Choosing moments to bound the energy of a sawtooth ring of 5 triangles in the attractive Hubbard model

The 10 sites have one orbital each, and the 15 bonds are 1–2–3–4–5, 1–5, 1–6, 1–7, 2–6, 2–8, 3–8, 3–9, 4–9, 4–10, 5–7 and 5–10. The Hamiltonian is H = −Σ tᵢⱼhᵢⱼ + U Σ nᵢ↑nᵢ↓, where hᵢⱼ = Σσ (c†ᵢσ cⱼσ + h.c.) hops along a bond. The hopping tᵢⱼ is −0.5 on 1–6, 1–7, 2–6, 2–8, 3–8, 3–9, 4–9, 4–10, 5–7 and 5–10, and −1 on the other bonds, with U = −4.

E₀ is the lowest energy of this finite lattice model with 10 electrons. Which of 10 families of constraints raise a lower bound on it most cheaply?

Bounds are rounded outwards (lower ones down, upper ones up), and in the table of candidates, shares between 1.5% and 2% are rounded down. Unless stated otherwise, gaps and percentages come from the printed numbers.

The one-electron levels are −1.675 (twice), −0.557 (twice), −0.414, 0.057 (twice), 1.175 (twice) and 2.414, so 10 free electrons close a shell below a gap of 0.471, at a total of −9.76. With the interaction, the best determinant found gives E₀ ≤ −22.7881, and a Lanczos vector of spin 0 over 63,504 determinants gives E₀ ≤ −24.0081. Their difference, 1.2200, serves as the correlation energy.

A ground state makes the matrix ⟨A†B⟩ positive semidefinite for A, B in any list of operators, and has ⟨A†(Σnᵢ − 10)⟩ = 0, so the least ⟨H⟩ under these conditions is a lower bound. The first list has 1, cᵢσ, nᵢ, nᵢ↑nᵢ↓, cᵢ↑cᵢ↓, the spins Sᵢ and their adjoints. Averaging over spin rotations and the 10 permutations of the sites that preserve H leaves 49 unknown moments, and the bound is −29.7567, which up to rounding is the free value plus U for five pairs. No state has the optimal moments found. They make site 1 empty, single and double with probabilities p₀ = 0.455, p₁ = 0.000 and p₂ = 0.545, for which Cauchy–Schwarz limits √(⟨h₁₂⟩² + ⟨h₁₅⟩² + ⟨h₁₆⟩² + ⟨h₁₇⟩²) to √(8p₁)(√p₀ + √p₂) = 0.00, yet they have √(0.976² + 0.976² + 0.976² + 0.976²) = 1.95.

At site 1 the equations of motion are
  [c₁↑, H] = c₂↑ + c₅↑ + 0.5c₆↑ + 0.5c₇↑ − 4n₁↓c₁↑,
  [n₁↓c₁↑, H] = −4n₁↓c₁↑ + (n₁↓c₂↑ − S⁻₁c₂↓ + c†₂↓c₁↑c₁↓) + (n₁↓c₅↑ − S⁻₁c₅↓ + c†₅↓c₁↑c₁↓) + 0.5(n₁↓c₆↑ − S⁻₁c₆↓ + c†₆↓c₁↑c₁↓) + 0.5(n₁↓c₇↑ − S⁻₁c₇↓ + c†₇↓c₁↑c₁↓).
They suggest some of these 10 candidates, each taken together with adjoints, spin-rotated images and i ↔ j:
- Hubbard operators: nᵢ↓cᵢ↑ on the 10 sites
- spin-flip hops: c†ᵢ↑cⱼ↓ on the 15 bonds
- triplet pairs: cᵢ↑cⱼ↑ on the 15 bonds
- charge-dressed electrons: nᵢcⱼ↑ on the 15 bonds
- pair-dressed holes: c†ⱼ↓cᵢ↑cᵢ↓ on the 15 bonds
- spin-3/2 operators: S⁺ᵢcⱼ↓ on the 15 bonds
- assisted hops: Σσ (nᵢ,−σ − ½)c†ᵢσ cⱼσ on the 15 bonds
- distant hops: c†ᵢσ cₖσ′ on the 20 pairs i, k two bonds apart
- three-site operators: the spin-½ parts of c†cc, one factor per site, on the 25 connected triples
- two-site density matrices: ρ ⪰ 0 on the 15 bonds

Each round tries every candidate left. The table gives the share of the remaining gap that it closes, and in brackets the moments that it adds. Of those that close at least 2% and a third of the round's largest share, the best per added moment is kept. A row ends when its family is kept. We stop after six rounds. Figures for sets whose bounds aren't printed use unrounded values.

candidate | round 1 | round 2 | round 3 | round 4 | round 5 | round 6
Hubbard operators | 84% (17) | 71% (12)
spin-flip hops | 54% (44) | 32% (41) | 1% (41) | 0% (39) | 0% (34) | 3% (5)
triplet pairs | 0% (14) | 6% (14) | 1% (14) | 0% (14) | 0% (14) | 0% (0)
charge-dressed electrons | 0% (75) | 18% (70) | 44% (91)
pair-dressed holes | 0% (72) | 27% (69) | 27% (93) | 51% (147)
spin-3/2 operators | 0% (62) | 10% (58) | 0.4% (58) | 1% (53) | 0% (53) | 2% (25)
assisted hops | 59% (158) | 37% (153) | 8% (150) | 2% (139) | 0% (127) | 0% (115)
distant hops | 12% (139) | 16% (139) | 0.2% (135) | 0.3% (121) | 0.4% (121) | 1% (67)
three-site operators | 1.7% (877) | 22% (877) | 16% (991) | 23% (1233) | 24% (1391)
two-site density matrices | 44% (5)

round | added | moments | largest block | seconds for the kept set | E₀ ≥ | gap/correlation energy
1 | two-site density matrices | 54 | 12 | 0.07 | −27.2310 | 264%
2 | Hubbard operators | 66 | 12 | 0.08 | −24.9426 | 77%
3 | charge-dressed electrons | 157 | 27 | 0.1 | −24.5290 | 43%
4 | pair-dressed holes | 304 | 42 | 0.2 | −24.2659 | 21%
5 | three-site operators | 1695 | 117 | 14 | −24.2046 | 16%
6 | spin-flip hops | 1700 | 117 | 14 | −24.1982 | 16%

The pair-dressed holes work together with the two-site density matrices: they raise the bound by under 0.001 in round 1, but by 0.885 in round 2. Once the Hubbard operators are in, the gain from assisted hops falls from 1.181 to 0.073. Leaving one family out of the final set multiplies its gap by 1.00 (two-site density matrices), 2.2 (Hubbard operators), 2.3 (charge-dressed electrons), 1.80 (pair-dressed holes), 1.36 (three-site operators) and 1.03 (spin-flip hops).

Here are some uncertified moments of the optima found, beside the symmetry-averaged trial state's.

moment | round 1 | round 2 | round 6 | trial state
⟨n₁⟩ | 0.981 | 1.000 | 1.016 | 1.000
⟨n₆⟩ | 1.019 | 1.000 | 0.984 | 1.000
⟨n₁↑n₁↓⟩ | 0.418 | 0.399 | 0.396 | 0.384
⟨n₆↑n₆↓⟩ | 0.471 | 0.472 | 0.459 | 0.468
⟨h₁₂⟩ | −1.135 | −0.927 | −0.911 | −0.908
⟨h₁₆⟩ | −0.756 | −0.580 | −0.510 | −0.486

The mean occupations per one-electron orbital, each rounded on its own, are:

level | round 1 | round 2 | round 6 | trial state
−1.675 | 1.985 | 1.840 | 1.824 | 1.811
−0.557 | 1.966 | 1.436 | 1.405 | 1.343
−0.414 | 1.953 | 1.317 | 1.250 | 1.257
0.057 | 0.015 | 0.815 | 0.800 | 0.861
1.175 | 0.034 | 0.213 | 0.274 | 0.287
2.414 | 0.047 | 0.074 | 0.145 | 0.140

With the multipliers checked in interval arithmetic, the families kept give −24.1982 ≤ E₀ ≤ −24.0081. For other values of U, here is the bracket with the first list and Hubbard operators, and the share of it that one more family closes.

U | −8 | −2 | 1 | 2 | 4 | 8 | 16
E₀ ≤ | −42.219 | −16.024 | −7.549 | −5.870 | −3.664 | −1.947 | −0.996
E₀ ≥ | −43.184 | −16.591 | −7.814 | −6.583 | −4.948 | −3.184 | −1.783
spin-flip hops | 0% | 0% | 0% | 0% | 0% | 0% | 0%
triplet pairs | 0% | 0% | 0% | 0% | 0% | 0% | 0%
charge-dressed electrons | 44% | 43% | 23% | 18% | 16% | 16% | 14%
pair-dressed holes | 29% | 23% | 8% | 7% | 5% | 4% | 2%
spin-3/2 operators | 0% | 0% | 0% | 0% | 0% | 0% | 0%
assisted hops | 15% | 0.1% | 0% | 2% | 9% | 17% | 22%
distant hops | 0% | 0% | 0% | 0% | 0% | 0% | 0%
three-site operators | 11% | 17% | 15% | 12% | 10% | 8% | 4%
two-site density matrices | 2% | 0% | 0% | 0% | 1% | 3% | 5%